14 particles with the screened vortex repulsion K₀(2r) in a periodic 2D cell

14 identical classical particles lie in a periodic cell of area 14, which is a 60° rhombus. They and their images interact by v(r) = K₀(2r). Enclose e₀, the least value of the energy per particle e.

Bounds, including those on the frustration, are rounded outwards (lower ones down, upper ones up). Gaps come from the printed bounds.

The edges are 4.021, 4.021, and the wave exp(2πik·x) with indices (n₁ n₂) has k² = q/12.124, where q = n₁² + n₂² − n₁n₂. Take Ewald's split v = s + w with s = ∫ exp(−τr²) exp(−1/τ) dτ/(2τ) over τ > π, and let a hat denote the Fourier transform. Then e = b + ½ Σ s(r) + ½ Σ m ŵ(k). The first sum is over a particle's partners and images, averaged over particles, and the second over k ≠ 0, with m = |Σ exp(2πik·x)|²/196. The constant is b = [ŵ(0) − w(0)]/2 = 0.355735. Both sums are nonnegative, so e₀ ≥ 0.3557.

A Bravais lattice fits if its reciprocal basis has integer indices with determinant ±14. The best found are:
basis | q | first three r (partners) | ½ Σ s | ½ Σ m ŵ | e, at most
(4 2) (1 4) | 12, 13 | 0.995 (2), 1.035 (2), 1.252 (2) | 0.00803 | 0.00865 | 0.37242
(1 3) (5 1) | 7, 21 | 0.76 (2), 1.316 (2), 1.52 (6) | 0.0253 | 0.0282 | 0.4093
(2 0) (3 7) | 4, 37 | 0.574 (2), 1.149 (2), 1.723 (2) | 0.084 | 0.097 | 0.537
(1 2) (7 0) | 3, 49 | 0.497 (2), 0.995 (2), 1.492 (2) | 0.137 | 0.157 | 0.650
The best of 304 numerical descents is lower by 0.00016. A particle's nearest partners average 2.29 at 0.98–1.02, 1.43 at 1.04–1.06, 0.29 at 1.08, 0.29 at 1.13, 0.29 at 1.17 and 0.43 at 1.21–1.22, and its verified energy gives e₀ ≤ 0.37226.

Following Delsarte and Yudin, move a function g(x) = Σ g_k cos(2πk·x)/14 from the first sum to the second. Both stay nonnegative if g lies below s summed over images and g_k ≥ −ŵ(k), and the bound rises by [g₀ − g(0)]/2. Linear programs find g, and Taylor bounds on boxes prove the inequality. Gaps are relative to the 0.0165 between b and the upper bound. Unused waves have g_k = 0, so their ½ Σ m ŵ is dropped, which is listed for the best trial on the same scale. The relaxed (dual) optimum can give an unused wave an impossible m ≤ −0.002, and the first with k² < 5.5 is named.
q up to | waves | lower bound | gap | dropped | violated | seconds
4 | 18 | 0.3604 | 72% | 52% | m(3 2) = −0.19 | 0.1
7 | 30 | 0.3616 | 65% | 50% | m(3 3) = −0.25 | 0.1
13 | 54 | 0.36765 | 28% | 2.8% | m(5 4) = −0.15 | 0.1
27 | 96 | 0.37035 | 12% | under 0.1% | m(6 4) = −0.042 | 0.1
39 | 150 | 0.37056 | 10% | under 0.1% | m(7 6) = −0.030 | 0.2
61 | 222 | 0.37062 | 9.9% | under 0.1% | m(9 6) = −0.036 | 0.2
So 0.37062 ≤ e₀ ≤ 0.37226.

Some waves of the best certificate, with m averaged over those related by symmetry (uncertified; 0 means zero within the solvers' tolerance):
indices | number | q | k | ŵ | ŵ + g_k | m, relaxed | m, trial
(1 1) | 6 | 1 | 0.287 | 0.486 | 0.496 | 0 | 1×10⁻⁶
(2 1) | 6 | 3 | 0.497 | 0.153 | 0.150 | 0 | 9×10⁻⁵
(2 2) | 6 | 4 | 0.574 | 0.0952 | 0.0906 | 0 | 0.0002
(3 2) | 12 | 7 | 0.760 | 0.0278 | 0.0205 | 0 | 0.0014
(3 3) | 6 | 9 | 0.862 | 0.0133 | 0.00590 | 0 | 0.00095
(4 2) | 6 | 12 | 0.995 | 0.00474 | 0 | 0.029 | 0.15
(4 3) | 12 | 13 | 1.035 | 0.00340 | 0 | 0.28 | 0.28
(4 4) | 6 | 16 | 1.149 | 0.00129 | 0 | 0.41 | 0.016
(5 3) | 12 | 19 | 1.252 | 0.000505 | 1.8×10⁻⁵ | 0 | 0.11
(5 4) | 12 | 21 | 1.316 | 0.000274 | 0.00027 | 0 | 0.021
Over all waves, and from unrounded values, the trial's ½ Σ (ŵ + g_k) m is 46% of the gap, with 10% from (3 2), and its pairs' s − g is the rest.

The infinite triangular crystal has e = 0.36994. This cell provably frustrates it, by between 0.00068 and 0.0024 per particle.